A waveguide of width 2 with three bulges

x | 0 | 2 | 3 | 4 | 10 | 14 | 18 | 21 | 22 | 23
ceiling | 2 | 4 | 4 | 1 | 4 | 2 | 1 | 3 | 3 | 2
floor | 0 | 0 | 0 | 0 | 0 | 0 | 0 | 0 | 0 | 0

Two hard walls run straight between these heights, and level beyond them. Bound the eigenvalues λₙ of −∇² below the continuum.

Bounds are rounded outwards (lower ones down, upper ones up), and all levels with the potential V are rounded down. Gaps and percentages come from the printed numbers.

The continuum's edge is π²/4 = 2.467401. A cross-section of width w costs at least V = π²/w², so the lowest level of −f″ + Vf is a lower bound. Trial states f(x) times the local transverse ground state instead see W = V + (π²(a² + ab + b²)/3 + (a − b)²/4)/w², where a and b are the floor's and ceiling's slopes. So every level of −f″ + Wf is an upper bound (Born–Huang).

x | w | a, b | Ww²
0 to 2 | 2 to 4 | 0, 1 | 4π²/3 + 1/4 = 13.41
2 to 3 | 4 | 0, 0 | π² = 9.870
3 to 4 | 4 to 1 | 0, −3 | 4π² + 9/4 = 41.73
4 to 10 | 1 to 4 | 0, 1/2 | 13π²/12 + 1/16 = 10.75
10 to 14 | 4 to 2 | 0, −1/2 | 13π²/12 + 1/16 = 10.75
14 to 18 | 2 to 1 | 0, −1/4 | 49π²/48 + 1/64 = 10.09
18 to 21 | 1 to 3 | 0, 2/3 | 31π²/27 + 1/9 = 11.44
21 to 22 | 3 | 0, 0 | π² = 9.870
22 to 23 | 3 to 2 | 0, −1 | 4π²/3 + 1/4 = 13.41

At the energy edge − κ², the solution that decays on the left starts with f′/f = κ. By Sturm, a level lies lower exactly if f has a node or ends with f′/f < −κ. In unit steps, integrate with each step's least V at κ = 1.3, and with its largest W at κ = 1.1. The integration carries unrounded values.

to x | w there | least V | f′/f | largest W | f′/f
1 | 3 | 1.097 | 0.730 | 3.352 | 1.426
2 | 4 | 0.617 | 0.316 | 1.490 | 0.706
3 | 4 | 0.617 | 0.110 | 0.617 | −0.062
4 | 1 | 0.617 | −0.054 | 41.728 | 6.4
5 | 3/2 | 4.386 | 1.812 | 10.755 | 3.086
6 | 2 | 2.467 | 1.332 | 4.780 | 1.898
7 | 5/2 | 1.579 | 0.956 | 2.689 | 1.247
8 | 3 | 1.097 | 0.667 | 1.721 | 0.792
9 | 7/2 | 0.806 | 0.419 | 1.195 | 0.402
10 | 4 | 0.617 | 0.173 | 0.878 | −0.023
11 | 7/2 | 0.617 | 0.002 | 0.878 | −0.472
12 | 3 | 0.806 | 0.030 | 1.195 | −1.033
13 | 5/2 | 1.097 | 0.311 | 1.721 | −6.2
14 | 2 | 1.579 | 0.761 | 2.689 | node
15 | 7/4 | 2.467 | 1.251 | 3.295 | –
16 | 3/2 | 3.223 | 1.549 | 4.485 | –
17 | 5/4 | 4.386 | 1.891 | 6.458 | –
18 | 1 | 6.317 | 2.349 | 10.091 | –
19 | 5/3 | 3.553 | 1.686 | 11.443 | –
20 | 7/3 | 1.813 | 1.086 | 4.119 | –
21 | 3 | 1.097 | 0.693 | 2.102 | –
22 | 3 | 1.097 | 0.603 | 1.097 | –
23 | 2 | 1.097 | 0.577 | 3.352 | –

The first ends above −1.3 with no node, so no level is below 0.7774. The second has a node, so λ₁ ≤ 1.258. These and finer steps give these levels, where with V only the first is a bound:

step | levels with V | with W
1 | 0.8961, 1.039, 1.470, 1.490, 2.042, 2.103, 2.4222 | 1.242, 2.006, 2.298, 2.307
1/4 | 0.9702, 1.197, 1.601, 1.624, 2.227, 2.4004 | 1.110, 1.750, 1.810, 1.950
1/32 | 0.9960, 1.258, 1.644, 1.676, 2.286, 2.46369 | 1.079, 1.657, 1.761, 1.878, 2.4260

Cutting off a lead 1.5 widths down with a Robin wall of coefficient κ leaves a tail that costs at least its threshold minus κ². So λₙ is at least the smaller of that and the cut region's n-th level, which finite elements bound by Lehmann–Goerisch. The same functions, with tails that decay at the rate κ, give upper bounds. Binding is the edge minus the upper bound.

n | κ | lower | upper | binding/edge | gap/binding
1 | 1.189 | 1.05211 | 1.05212 | 57.4% | 0.00071%
2 | 0.9654 | 1.53501 | 1.53505 | 37.8% | 0.0043%
3 | 0.8576 | 1.73174 | 1.73175 | 29.8% | 0.0014%
4 | 0.8065 | 1.81675 | 1.81677 | 26.4% | 0.0031%
5 | 0.3424 | 2.35009 | 2.35010 | 4.75% | 0.0085%

Neumann cuts at x = 0 and 23 leave level 6 at or above 2.812, so exactly five levels lie below the edge. Of the binding energies of the first five, in steps of 1/32, V gives 104%, 130%, 112%, 122% and 155%, and W gives 98%, 87%, 96%, 91% and 35%. The stepped V also has one spurious level.